A vacancy with 18 nuclei, in a field

An electron spin 1/2 has H = 1000 Sᶻ + Σ A S·I (model values, MHz) with 6 × ¹¹B (I = 3/2, A = 40), 3 × ¹¹B (I = 3/2, A = 5), 3 × ¹⁴N (I = 1, A = 3), 3 × ¹⁴N (I = 1, A = 2) and 3 × ¹⁴N (I = 1, A = −50). Bound the lowest energy E at M = Sᶻ + Σ Iᶻ = −14, 0 and 11.

Bounds are rounded outwards (lower ones down, upper ones up), and the pieces' minima and the coefficients in Hψ/ψ are rounded down. Gains and percentages come from the printed bounds.

A star of bonds has no sign problem, so by Perron–Frobenius each group's total spin K is maximal in the lowest state, K = (9, 9/2, 3, 3, 3). Give each a piece A S·K + βSᶻ − μm, with m = Sᶻ + Kᶻ. These sum to H − μM if Σβ = 1000 + 4μ, and then E ≥ μM + the sum of their minima. Their lower Breit–Rabi levels are −A/4 − μm − ½√(A²(K+½)² + 2Aβm + β²), or AK/2 ± β/2 − μm in the stretched states m = ±(K+½). With μ = 0, β = (845, 82, 44, 29, 0) gives E ≥ −608.546 − 52.799 − 26.761 − 17.676 − 75.000 = −780.782 at every M.

Barta's bound is E ≥ min Hψ/ψ for any ψ > 0, with the off-diagonal elements made negative. View a group as 2K qubits with n up, and take ψ = Π zⁿ. To the diagonal energy, flip-flops add −Σ|A|z(2K − n)/2 with the electron up, and −Σ|A|n/(2z) with it down.

M = −14. The basis state Sᶻ = −1/2, Kᶻ = (0, −9/2, −3, −3, −3) gives E ≤ −(1000 − 5×9/2 − 3×3 − 2×3 + 50×3)/2 = −556.25. With μ = −19 the minima are:
  A = 40, β = 1022.8, at m = −1/2: −10 − 9.5 − ½√(380² − 40912 + 1022.8²) ≥ −555.599
  A = 5, β = 6.9, at m = −4: −1.25 − 76 − ½√(25² − 276 + 6.9²) ≥ −87.208
  A = 3, β = −9.2, at m = −7/2 (stretched): 4.5 + 4.6 − 66.5 ≥ −57.400
  A = 2, β = −12.7, at m = −5/2: −0.5 − 47.5 − ½√(7² + 127 + 12.7²) ≥ −57.183
  A = −50, β = −83.8, at m = −5/2: 12.5 − 47.5 − ½√(175² − 20950 + 83.8²) ≥ −99.610
So E ≥ −555.599 − 87.208 − 57.400 − 57.183 − 99.610 + 266 = −591. With z = (2.38, 0.0965, 0.0558, 0.0365, 1), Hψ/ψ is at least:
  electron up, Σn = 8: −633.443 + 67.6n₁ + 2.741n₂ + 1.583n₃ + 1.036n₄, least at (0, 0, 0, 2, 6): −631.371
  electron down, Σn = 9: −376.25 − 28.404n₁ − 28.407n₂ − 28.382n₃ − 28.398n₄, least at (0, 9, 0, 0, 0): −631.913
So E ≥ −631.913 by Barta. Diagonalizing 1150 states certifies [−590.895, −590.894], with ⟨Kᶻ⟩ ≈ (−0.10, −4.49, −3.00, −3.00, −2.94).

M = 0. The basis state Sᶻ = −1/2, Kᶻ = (9, 1/2, −3, −3, −3) gives E ≤ −(1000 + 40×9 + 5×1/2 − 3×3 − 2×3 + 50×3)/2 = −748.75. With μ = −2.5 the minima are:
  A = 40, β = 807, at m = 17/2: −10 + 21.25 − ½√(380² + 548760 + 807²) ≥ −568.494
  A = 5, β = 171, at m = 0: −1.25 − ½√(25² + 171²) ≥ −87.659
  A = 3, β = 20, at m = −7/2 (stretched): 4.5 − 10 − 8.75 ≥ −14.250
  A = 2, β = 8, at m = −7/2 (stretched): 3 − 4 − 8.75 ≥ −9.750
  A = −50, β = −16, at m = −7/2 (stretched): −75 + 8 − 8.75 ≥ −75.750
So E ≥ −568.494 − 87.659 − 14.250 − 9.750 − 75.750 = −755.903. With z = (3, 3, 1, 1, 1), Hψ/ψ is at least:
  electron up, Σn = 22: −936.25 + 80n₁ + 10n₂ + 3n₃ + 2n₄, least at (0, 4, 6, 6, 6): −866.25
  electron down, Σn = 23: −376.25 − 26.667n₁ − 3.334n₂ − 3n₃ − 2n₄, least at (18, 5, 0, 0, 0): −872.926
So E ≥ −872.926 by Barta. Diagonalizing 6650 states certifies [−754.1019, −754.1018], with ⟨Kᶻ⟩ ≈ (8.98, 0.50, −3.00, −3.00, −2.99).

M = 11. The basis state Sᶻ = −1/2, Kᶻ = (9, 9/2, 3, −2, −3) gives E ≤ −(1000 + 40×9 + 5×9/2 + 3×3 − 2×2 + 50×3)/2 = −768.75. With μ = −1.2 the minima are:
  A = 40, β = 841.2, at m = 17/2: −10 + 10.2 − ½√(380² + 572016 + 841.2²) ≥ −596.465
  A = 5, β = 83, at m = 4: −1.25 + 4.8 − ½√(25² + 3320 + 83²) ≥ −48.494
  A = 3, β = 44, at m = 5/2: −0.75 + 3 − ½√(10.5² + 660 + 44²) ≥ −23.761
  A = 2, β = 35, at m = −7/2 (stretched): 3 − 17.5 − 4.2 ≥ −18.700
  A = −50, β = −8, at m = −7/2 (stretched): −75 + 4 − 4.2 ≥ −75.200
So E ≥ −596.465 − 48.494 − 23.761 − 18.700 − 75.200 − 13.2 = −775.82. With z = (5.1, 47.8, 80.3, 121, 1), Hψ/ψ is at least:
  electron up, Σn = 33: −4133.95 + 122n₁ + 122n₂ + 121.95n₃ + 122n₄, least at (18, 3, 6, 0, 6): −840.25
  electron down, Σn = 34: −376.25 − 23.922n₁ − 2.553n₂ − 1.519n₃ − 1.009n₄, least at (18, 9, 6, 1, 0): −839.946
So E ≥ −840.25 by Barta. Diagonalizing 2577 states certifies [−773.8450, −773.8449], with ⟨Kᶻ⟩ ≈ (8.99, 4.50, 3.00, −2.00, −2.99).

Each bound's distance from the upper end of E's enclosure, relative to that end's gain below the basis state. The last two bounds optimize a log ψ that is quadratic in the n's:
M | gain | pieces | Barta | quadratic, lower | quadratic, upper
−14 | 34.644 | 0.31% | 118% | −590.895 (<0.01%) | −590.894 (<0.01%)
0 | 5.3518 | 34% | 2220% | −758.47 (82%) | −754.0986 (0.060%)
11 | 5.0949 | 39% | 1303% | −776.30 (48%) | −773.8439 (0.020%)